19 free fermions in a floor plan of eleven rectangles

· · A B ·
C D E F ·
G H I J K

The lettered columns are 2, 1, 2, 2 and 2 wide, and the rows, from the top, 2, 2 and 1 high. Spinless fermions fill the lowest 19 levels λₙ of the continuum −∇² in their union, which has hard walls. Bound each level and the total energy. How sharp is Yang's inequality?

Bounds are rounded outwards (lower ones down, upper ones up). Gaps and percentages come from the printed bounds.

With area 31, the Li–Yau bound on the sum is 2π×19²/31 ≥ 73.16. Cutting the region into rectangles, and freeing each side that isn't entirely wall, lowers every level. A rectangle's levels are π² times the sum of (half-waves/length)² along x and y:

piece | size | hard on | levels/π²
ABEFIJ | 4×5 | bottom, top | 0 + (1/5)² = 1/25; (1/4)² + (1/5)² = 41/400; 0 + (2/5)² = 4/25; (1/4)² + (2/5)² = 89/400; (1/2)² + (1/5)² = 29/100; 0 + (3/5)² = 9/25; (1/2)² + (2/5)² = 41/100; (1/4)² + (3/5)² = 169/400; (3/4)² + (1/5)² = 241/400; (1/2)² + (3/5)² = 61/100; 0 + (4/5)² = 16/25; (1/4)² + (4/5)² = 281/400; (3/4)² + (2/5)² = 289/400; (1/2)² + (4/5)² = 89/100; too high: (3/4)² + (3/5)² = 369/400
CDGH | 3×3 | left, bottom, top | (1/6)² + (1/3)² = 5/36; (1/2)² + (1/3)² = 13/36; (1/6)² + (2/3)² = 17/36; (1/2)² + (2/3)² = 25/36; (5/6)² + (1/3)² = 29/36; too high: (1/6)² + 1 = 37/36
K | 2×1 | right, bottom, top | too high: (1/4)² + 1 = 17/16

Hard partitions raise every level:

piece | size | levels/π²
ABEFIJ | 4×5 | (1/4)² + (1/5)² = 41/400; (1/4)² + (2/5)² = 89/400; (1/2)² + (1/5)² = 29/100; (1/2)² + (2/5)² = 41/100; (1/4)² + (3/5)² = 169/400; (3/4)² + (1/5)² = 241/400; (1/2)² + (3/5)² = 61/100; (1/4)² + (4/5)² = 281/400; (3/4)² + (2/5)² = 289/400; (1/2)² + (4/5)² = 89/100; (3/4)² + (3/5)² = 369/400; 1 + (1/5)² = 26/25; (1/4)² + 1 = 17/16; too high: 1 + (2/5)² = 29/25
CDGH | 3×3 | (1/3)² + (1/3)² = 2/9; (1/3)² + (2/3)² = 5/9; (2/3)² + (1/3)² = 5/9; (2/3)² + (2/3)² = 8/9; (1/3)² + 1 = 10/9; 1 + (1/3)² = 10/9; too high: (2/3)² + 1 = 13/9
K | 2×1 | too high: (1/2)² + 1 = 5/4

Crouzeix–Raviart levels μₙ on triangles of diameter at most h give 1/λₙ ≤ 1/μₙ + (0.1893h)² (Liu). This proves λ₂₅ ≥ 12.8, which lets the Lehmann–Goerisch method turn 24 piecewise polynomial Ritz functions into lower bounds. Level by level, there are four lower bounds and two upper ones:

n | ≥ cut | ≥ enclosing 9×5 box | ≥ Liu | ≥ Lehmann | ≤ Ritz | ≤ partitioned
1 | 0.39 | 0.51 | 0.85 | 0.86227 | 0.86228 | 1.02
2 | 1.01 | 0.88 | 1.57 | 1.57655 | 1.57656 | 2.20
3 | 1.37 | 1.49 | 2.17 | 2.18209 | 2.18210 | 2.20
4 | 1.57 | 1.70 | 2.55 | 2.57328 | 2.57330 | 2.87
5 | 2.19 | 2.06 | 3.50 | 3.52198 | 3.52199 | 4.05
6 | 2.86 | 2.34 | 4.01 | 4.04527 | 4.04528 | 4.17
7 | 3.55 | 2.67 | 4.26 | 4.29628 | 4.29630 | 5.49
8 | 3.56 | 3.44 | 4.84 | 4.88525 | 4.88527 | 5.49
9 | 4.04 | 3.52 | 5.60 | 5.66609 | 5.66611 | 5.95
10 | 4.16 | 3.67 | 5.78 | 5.83744 | 5.83746 | 6.03
11 | 4.66 | 4.04 | 6.49 | 6.57088 | 6.57093 | 6.94
12 | 5.94 | 4.62 | 6.76 | 6.84002 | 6.84006 | 7.14
13 | 6.02 | 4.64 | 7.24 | 7.32160 | 7.32167 | 8.78
14 | 6.31 | 4.78 | 8.02 | 8.15170 | 8.15182 | 8.79
15 | 6.85 | 5.50 | 8.38 | 8.49854 | 8.49874 | 9.11
16 | 6.93 | 5.96 | 8.77 | 8.88752 | 8.88784 | 10.27
17 | 7.13 | 6.36 | 9.78 | 9.97604 | 9.97650 | 10.49
18 | 7.95 | 6.43 | 10.14 | 10.33462 | 10.33533 | 10.97
19 | 8.78 | 6.59 | 10.39 | 10.57738 | 10.57818 | 10.97

Below, bracketing sums the cut and partitioned columns, and the finer Liu row and the last row sum theirs. The other rows are separate runs. Rows with a polynomial degree use Lehmann–Goerisch and Ritz, on meshes that are plain or graded towards the re-entrant corners. Liu's totals are compared with the last upper bound.

method | size | total ≥ | total ≤ | gap/upper | time
bracketing | 3 and 3 pieces | 85 | 123 | 31% | –
Liu, h = 0.71 | 416 edges | 94.17 | – | 16% | 60 ms
Liu, h = 0.18 | 6992 edges | 111.1 | – | 1.3% | 0.8 s
degree 2 | 121 functions | no bound, as Ritz value 24 is 14.06 | 118.4 | – | 8 ms
degree 3 | 292 functions | 110.0 | 113.2 | 2.8% | 30 ms
degree 3, graded | 496 functions | 110.8 | 113.1 | 2.0% | 40 ms
degree 5, graded | 2016 functions | 112.6048 | 112.6078 | 0.0027% | 0.1 s

In the plane, Yang's second inequality limits each level to three times the mean of those before it. For n = 2 to 19, the Ritz values make that at most 2.59, 3.66, 4.63, 5.40, 6.43, 7.39, 8.17, 8.98, 9.87, 10.7, 11.5, 12.3, 13.0, 13.8, 14.6, 15.4, 16.2, 17.1. It comes closest at n = 5, where Lehmann's bound is 65% of the limit.